Temple's bound or Lehmann's? 5 electrons in 4 orbitals of the ketenyl radical with its C2–O bond stretched to 2.50 Å

The ketenyl radical (C₂HO, SMILES [CH]=C=O, with its heavy atoms numbered from the left), with its C2–O bond stretched from 1.18 to 2.50 Å. We keep 5 electrons in 4 atom-centred combinations of ROHF/cc-pVDZ orbitals of the doublet, and freeze the other 16. They are 1 = s(O), 2 = sp(C2→O), 3 = p(O→C2), 4 = py(O).
H = Σ h_pq E_pq + ½ Σ (pq|rs) (E_pq E_rs − δ_qr E_ps), where E_pq = a†_p↑ a_q↑ + a†_p↓ a_q↓. It is defined by these rounded integrals, in millihartree, with h_pq = h_qp and (pq|rs) = (qp|rs) = (rs|pq). Any others are small, and are set to zero.
h11 = −3681, h22 = −1640, h33 = −2975, h44 = −3049, h12 = −38, h13 = −103, h23 = −8
(11|11) = 810, (11|22) = 253, (11|33) = 753, (11|44) = 791, (22|22) = 673, (22|33) = 283, (22|44) = 254, (33|33) = 772, (33|44) = 722, (44|44) = 839
(12|12) = 1, (13|13) = 148, (14|14) = 161, (23|23) = 6, (24|24) = 1, (34|34) = 41
(11|12) = 1, (11|13) = −21, (11|23) = −24, (22|12) = −9, (22|13) = 41, (22|23) = −8, (33|13) = 27, (33|23) = −21, (44|12) = −1, (44|13) = 6, (44|23) = −22
(12|13) = −8, (12|23) = 1, (13|23) = 6, (14|24) = −1, (14|34) = 10, (24|34) = −2

The aim is a narrow proved window on the lowest doublet level of one symmetry. The exact low levels and their states were computed first, by diagonalization. No proof relies on them, but they were used to pose the problem, and help to choose the symmetry, where to start, which bounds to try or keep and when to stop. A ket such as |2udu⟩ is the normalized, spin-adapted configuration with those occupations n1, n2, …, where u and d are single electrons that raise and lower the running spin by ½ (Condon–Shortley phases, creators in orbital order). Numbers are shown rounded, so 0.00 need not be exactly zero, and bounds are rounded outwards. Any number whose inputs aren't all shown comes from unrounded values, and a list of the lowest or largest may stop within a tie.

Setting up
Every term of H conserves the parity of n4. E₁ ≤ E₂ ≤ … are the levels of H on the 9 doublet configurations of 5 electrons with n4 odd.
Measure energies from ⟨2udu|H|2udu⟩ = −9688. The mean field of |2udu⟩, F_pq = h_pq + Σ_r n_r [(pq|rr) − ½(pr|rq)], has F11 = −1229, F22 = −265, F33 = −249.5, F44 = −253.5, F12 = −45, F13 = −69 and F23 = −83.5.
The lowest diagonal energies:
  |2udu⟩ at 0
  ⟨2uud|H|2uud⟩ = −2(23|23) + (24|24) + (34|34) = −2·6 + 1 + 41 = 30
  ⟨220u|H|220u⟩ = F22 − F33 + ½(22|22) + ½(33|33) − (22|33) − (23|23) = −265 + 249.5 + ½·673 + ½·772 − 283 − 6 = 418 (p(O→C2) → sp(C2→O))
  |202u⟩ at 449

A trial state for E₁
Let ψ be the normalized lowest state in a trial space of selected configurations, with the mean μ (an upper bound), the residual r = (H − μ)ψ and the variance σ² = |r|². Select |2udu⟩. Then μ = 0.0 and σ² = 36100. Adding a configuration f, with residual r and Δ = H_ff − μ, should lower μ by the second-order gain √(Δ²/4 + r²) − Δ/2 ≈ r²/Δ. Each addition cancels its share of σ², but brings new residuals.
Candidates to add:
  |220u⟩: r = −109, Δ = 418, gain 27, share 33%
  |2uud⟩: r = −35, Δ = 30, gain 23, share 3%
  |202u⟩ (sp(C2→O) → p(O→C2)): r = −127.3, Δ = 449, gain 34, share 45%
  |u2du⟩ (s(O) → sp(C2→O)): r = 58.5, Δ = 1261, gain 2.7, share 9%
  |ud2u⟩ (s(O) → p(O→C2)): r = 57, Δ = 679, gain 4.8, share 9%
Add |220u⟩, |2uud⟩ and |202u⟩, the best three of these for μ. Then μ = −67.49 and σ² = 4590. Choosing by share gives μ = −57.7, σ² = 4210. If the first level is E and the second is at least β > μ, then ⟨(H − E)(H − β)⟩ ≥ 0 gives Temple's bound E ≥ μ − σ²/(β − μ), whose last term is the loss.

How many states to follow
The eigenvalues θ₁ ≤ θ₂ ≤ … of H in a trial space of selected configurations (Ritz values) bound the levels from above. Their unit vectors φ_k, with the largest coefficient positive, have residuals r_k = (H − θ_k)φ_k outside that space. Select |2udu⟩, |2uud⟩, |220u⟩, |202u⟩, |uu2d⟩ and |u2ud⟩. Their matrix's lower triangle:
  |2udu⟩: 0
  |2uud⟩: −34.6, 30
  |220u⟩: −109, 2.4, 418
  |202u⟩: −127.3, −2.4, 6, 449
  |uu2d⟩: 8.7, −65, 0, 1.2, 839
  |u2ud⟩: −0.87, 45.5, −12, 0, 80, 1167
The lowest Ritz values are −67.8, 33.4, 422.7 and 500.8, and |r₁|² = 4300. As no β can pass θ₂, Temple's bound for φ₁ must lose at least 4300/101 = 42. Lehmann's bound is Temple's for m states at once. If level m + 1 is at least β > θ_m, then levels 1 to m are at least the eigenvalues, in order, of the matrix L_kl = θ_k δ_kl − r_k·r_l/√((β − θ_k)(β − θ_l)).
Up to E₅, the exact levels have gaps of over 25 above E₁, E₂, E₃ and E₄. A proof was sought for each. To show Lehmann's bound, the gap above E₂ was picked, by comparing the results for two or more states. For comparison, first follow one state.

A lower bound on E₂
Gershgorin's theorem, with positive weights w, comes from a square (w_g c_f ± w_f c_g)² in the amplitudes of each two coupled configurations. Outside a chosen model space, it puts H above the diagonal matrix G_f = H_ff − R_f/w_f, with R_f = Σ |H_fg| w_g over the others outside. If the model space has m configurations, then by min-max level m + 1 is at least the lowest row G_f.
Take |2udu⟩ as the model space. Equal weights give:
  |2uud⟩: 30 − (65 to |uu2d⟩ + 45.5 to |u2ud⟩ + 8.7 to |ud2u⟩ + 5.8 to 3 others) = −95
  |220u⟩: 418 − (148 to |022u⟩ + 59.4 to |u2du⟩ + 12.2 to |u2ud⟩ + 17 to 3 others) = 181
The other six rows are at least 318. So E₂ ≥ −95. No weights can lift every row above a configuration's second-order energy, the lowest root of t = H_ff − Σ H_fg²/(H_gg − t), since each neighbour g needs w_g ≥ |H_fg| w_f/(H_gg − t). The lowest root, for |2uud⟩, is t = 30 − 65²/(839 − t) − 45.5²/(1167 − t) − 8.7²/(679 − t) − … = 23. The true limit for weights is 22 (computed), the lowest level outside the model space if every coupling is made negative. To reach a target t, start at w = 1 and keep raising each weight to the first whole number above R_f/(H_ff − t).
Take the target t = 20, which bisection finds to be the highest multiple of 10 that weights of up to 99 reach. One row falls short, needing 125/10 = 12.5 for |2uud⟩. The weights settle at 31 for |2uud⟩; 3 for |uu2d⟩; 2 for |ud2u⟩ and |u2ud⟩; 1 elsewhere. For example:
  |2uud⟩: 30 − (65·3 to |uu2d⟩ + 45.5·2 to |u2ud⟩ + 23 to 4 others)/31 = 20
  |uu2d⟩: 839 − (65·31 to |2uud⟩ + 139·2 to |ud2u⟩ + 164 to 4 others)/3 = 20
So E₂ ≥ 20.

A trial state for E₁
Select |2udu⟩, |2uud⟩, |220u⟩, |202u⟩, |uu2d⟩ and |u2ud⟩. Then μ = −67.8 and σ² = 4300. Here ψ = 0.90|2udu⟩ + 0.33|2uud⟩ + 0.22|202u⟩ + 0.20|220u⟩ + 0.02|uu2d⟩ − 0.01|u2ud⟩. With β = 20, E₁ ≥ −67.8 − 4300/87.8 = −117.
Now follow two states.

A lower bound on E₃
Take |2udu⟩ and |2uud⟩ as the model space. Equal weights give:
  |220u⟩: 418 − (148 to |022u⟩ + 59.4 to |u2du⟩ + 12.2 to |u2ud⟩ + 14.5 to 2 others) = 183.9
  |202u⟩: 449 − (61.5 to |ud2u⟩ + 6 to |220u⟩ + 1.4 to |u2du⟩ + 2.2 to 2 others) = 378
  |ud2u⟩: 679 − (138.6 to |uu2d⟩ + 75.7 to |022u⟩ + 66 to |u2du⟩ + 72 to 3 others) = 327
The other four rows are at least 616. So E₃ ≥ 183. The lowest root, for |220u⟩, is t = 418 − 148²/(1884 − t) − 59²/(1261 − t) − 6²/(449 − t) − … = 398. The true limit for weights is 393 (computed).
Take the target t = 380, which bisection finds to be the highest multiple of 20 that weights of up to 20 reach. Three rows fall short, needing 234/38 = 6.2 for |220u⟩, 71/69 = 1.0 for |202u⟩ and 352/299 = 1.2 for |ud2u⟩. The weights settle at 7 for |220u⟩; 3 for |202u⟩; 2 for |ud2u⟩; 1 elsewhere. For example:
  |220u⟩: 418 − (148 to |022u⟩ + 59 to |u2du⟩ + 47 to 3 others)/7 = 382
  |202u⟩: 449 − (61.5·2 to |ud2u⟩ + 6·7 to |220u⟩ + 3.6 to 3 others)/3 = 393
So E₃ ≥ 380.

Trial states for E₁
Select |2udu⟩, |2uud⟩, |220u⟩, |202u⟩, |uu2d⟩ and |u2ud⟩, and follow two states. Then θ = (−67.8, 33.4) and |r|² = (4300, 705). Here φ₁ = 0.90|2udu⟩ + 0.33|2uud⟩ + 0.22|202u⟩ + 0.20|220u⟩ + …; φ₂ = 0.94|2uud⟩ − 0.31|2udu⟩ − 0.09|220u⟩ − 0.09|202u⟩ + …. With β = 380, L11 = −67.8 − 4300/448 = −77.4, L22 = 33.4 − 705/347 = 31.4 and L12 = 1680/√(448·347) = 4.3. Its eigenvalues give E₁ ≥ −77.6 and E₂ ≥ 31.5. From here, aim for a window of at most 5 on E₁.
Large residuals:
  |u2du⟩: H_ff = 1261, r₁ = 0.90·58.5 − 0.20·59 − 0.011·104 − 0.22·1.4 + … = 39, r₂ = −18
  |ud2u⟩: H_ff = 679, r₁ = 0.90·57 − 0.22·62 − 0.33·8.7 + 0.016·139 + … = 35, r₂ = −8.0
  |022u⟩: H_ff = 1884, r₁ = 0.20·148 + 0.90·11 + 0.22 − 0.011·12 + … = 39, r₂ = −18
This step's goal is to bring the window on E₁ below 4.6. Steps of one configuration were tried first, but the best falls short of that. Add |u2du⟩ and |022u⟩, the best two of these for the window on E₁. Then θ = (−69.75, 33.01) and |r|² = (1210, 56.4). With β = 380, L11 = −69.754 − 1212/450 = −72.45, L22 = 33.012 − 56.4/347 = 32.85 and L12 = 261/√(450·347) = 0.66. Its eigenvalues give E₁ ≥ −72.46 and E₂ ≥ 32.85.

Result
Here φ₁ = 0.90|2udu⟩ + 0.33|2uud⟩ + 0.22|202u⟩ + 0.20|220u⟩ + …; φ₂ = 0.94|2uud⟩ − 0.30|2udu⟩ − 0.09|220u⟩ − 0.09|202u⟩ + ….
So E₁ lies in [−72.46, −69.75], a window of 2.71. Also E₂ lies in [32.85, 33.02]. Diagonalization gives E₁ = −71.46, E₂ = 32.921 and E₃ = 404 (computed). Even with the exact E₂ as β, Temple's bound for φ₁ would lose 1210/103 = 12.